Diffusion coefficient of an exclusion process whose hops depend on four neighbours

Each site of an infinite chain is empty (0) or holds a particle (1). Strings of adjacent sites change at these rates:
001000 ⇌ 000100: 1 both ways
001001 ⇌ 000101: 1 both ways
001010 ⇌ 000110: 2 both ways
001011 ⇌ 000111: 1 both ways
011000 ⇌ 010100: 2 both ways
011001 ⇌ 010101: 1 both ways
011010 ⇌ 010110: 1 both ways
011011 ⇌ 010111: 2 both ways
101000 ⇌ 100100: 1 both ways
101001 ⇌ 100101: 1 both ways
101010 ⇌ 100110: 1 both ways
101011 ⇌ 100111: 1 both ways
111000 ⇌ 110100: 1 both ways
111001 ⇌ 110101: 1 both ways
111010 ⇌ 110110: 2 both ways
111011 ⇌ 110111: 1 both ways
In equilibrium the sites are independent, and 0, 1 have probabilities 1/2, 1/2. Particles are conserved, so there is no gap: if nothing else is conserved, hydrodynamics predicts that a wave of small wave number k relaxes at the rate Dk². Bound the Green–Kubo coefficient D.

Bounds are rounded outwards (lower ones down, upper ones up). Percentages come from the printed bounds, and the one after “at least” is rounded down.

The density is 1/2, and the particle number's variance per site is χ = 1/4. By the Varadhan–Spohn formula, Dχ is the infimum of ΣPc(d + δG)². The sum is over the forward moves, of probability P, rate c and particle displacement d, and δG is the change in any weighted count G of local patterns. G = 0 gives Dχ ≤ (1/64) + (1/64) + (1/64)(2) + (1/64) + (1/64)(2) + (1/64) + (1/64) + (1/64)(2) + (1/64) + (1/64) + (1/64) + (1/64) + (1/64) + (1/64) + (1/64)(2) + (1/64) = 5/16, so D ≤ 5/4.

Upper bounds. Let N count a pattern, with * for any site. Scaling one count optimally removes b²/A, where b = ΣPc·d·δG and A = ΣPc·δG². For G = N(1*111) − N(111*1), the flux Pc splits by (d, δG) as (1, −1): 21/512, (1, 0): 115/512, (1, 1): 23/512, (1, 2): 1/512. The distinct gains from a pattern of up to 5 sites that contains no 0, alone or less its mirror image:
G | b | A | D ≤
N(1*111) | 1/256 | 21/256 | 1.250
N(1*111) − N(111*1) | 1/128 | 3/32 | 1.248
Together, N(1*111) − N(111*1), N(1*11) − N(11*1) and N(1**11) − N(11**1) have A = [[48,34,27], [34,96,−20], [27,−20,76]]/512 and b = (1/128, 0, 0). The weights −A⁻¹b = (−0.202, 0.0916, 0.0959) remove b·A⁻¹b, and give D ≤ 1.244.

Lower bounds. Take other reversible rates a, of either sign, on the same moves, such that forward minus backward rates in a window equal h(window less its last site) − h(window less its first). Then ΣPa·δG = 0 for every G, and Cauchy–Schwarz gives Dχ ≥ (ΣPad)²/Σ(Pa²/c).
With each rule padded to 6 sites, take a = 7 for 001000→000100, 6 for 001001→000101, 8 for 001010→000110, 7 for 001011→000111, 8 for 011000→010100, 7 for 011001→010101, 9 for 011010→010110, 8 for 011011→010111, 6 for 101000→100100, 5 for 101001→100101, 7 for 101010→100110, 6 for 101011→100111, 7 for 111000→110100, 6 for 111001→110101, 8 for 111010→110110, 7 for 111011→110111. Then h = 7[**1**] − [**1*1] + [**11*] + [*1**1] − 2[*1*1*] + [*11**] + [1**1*] − [1*1**], where brackets test a pattern. So Dχ ≥ (7/4)²/(21/2), and D ≥ 7/6.

Optimizing over all patterns, or all such rates, within a window:
sites | independent choices of a | D ≥ | D ≤ | seconds
2 | – | – | 1.250 | <0.01
3 | – | – | 1.250 | <0.01
4 | – | – | 1.250 | <0.01
5 | – | – | 1.244 | 0.01
6 | 4 | 1.166 | 1.219 | 0.05
7 | – | – | 1.217 | 0.2
8 | 10 | 1.174 | 1.217 | 0.8
10 | 32 | 1.197 | – | 2

So 1.197 ≤ D ≤ 1.217, a width of 1.6% of the upper bound. The uncorrelated estimate G = 0 is too high by at least 2.7%. With the same rates at other densities (a on 8 sites, G on 7):
density | bound from G = 0 | D ≥ | D ≤
1/10 | 1.148 | 1.135 | 1.141
1/4 | 1.235 | 1.191 | 1.213
3/4 | 1.235 | 1.166 | 1.206
9/10 | 1.148 | 1.122 | 1.138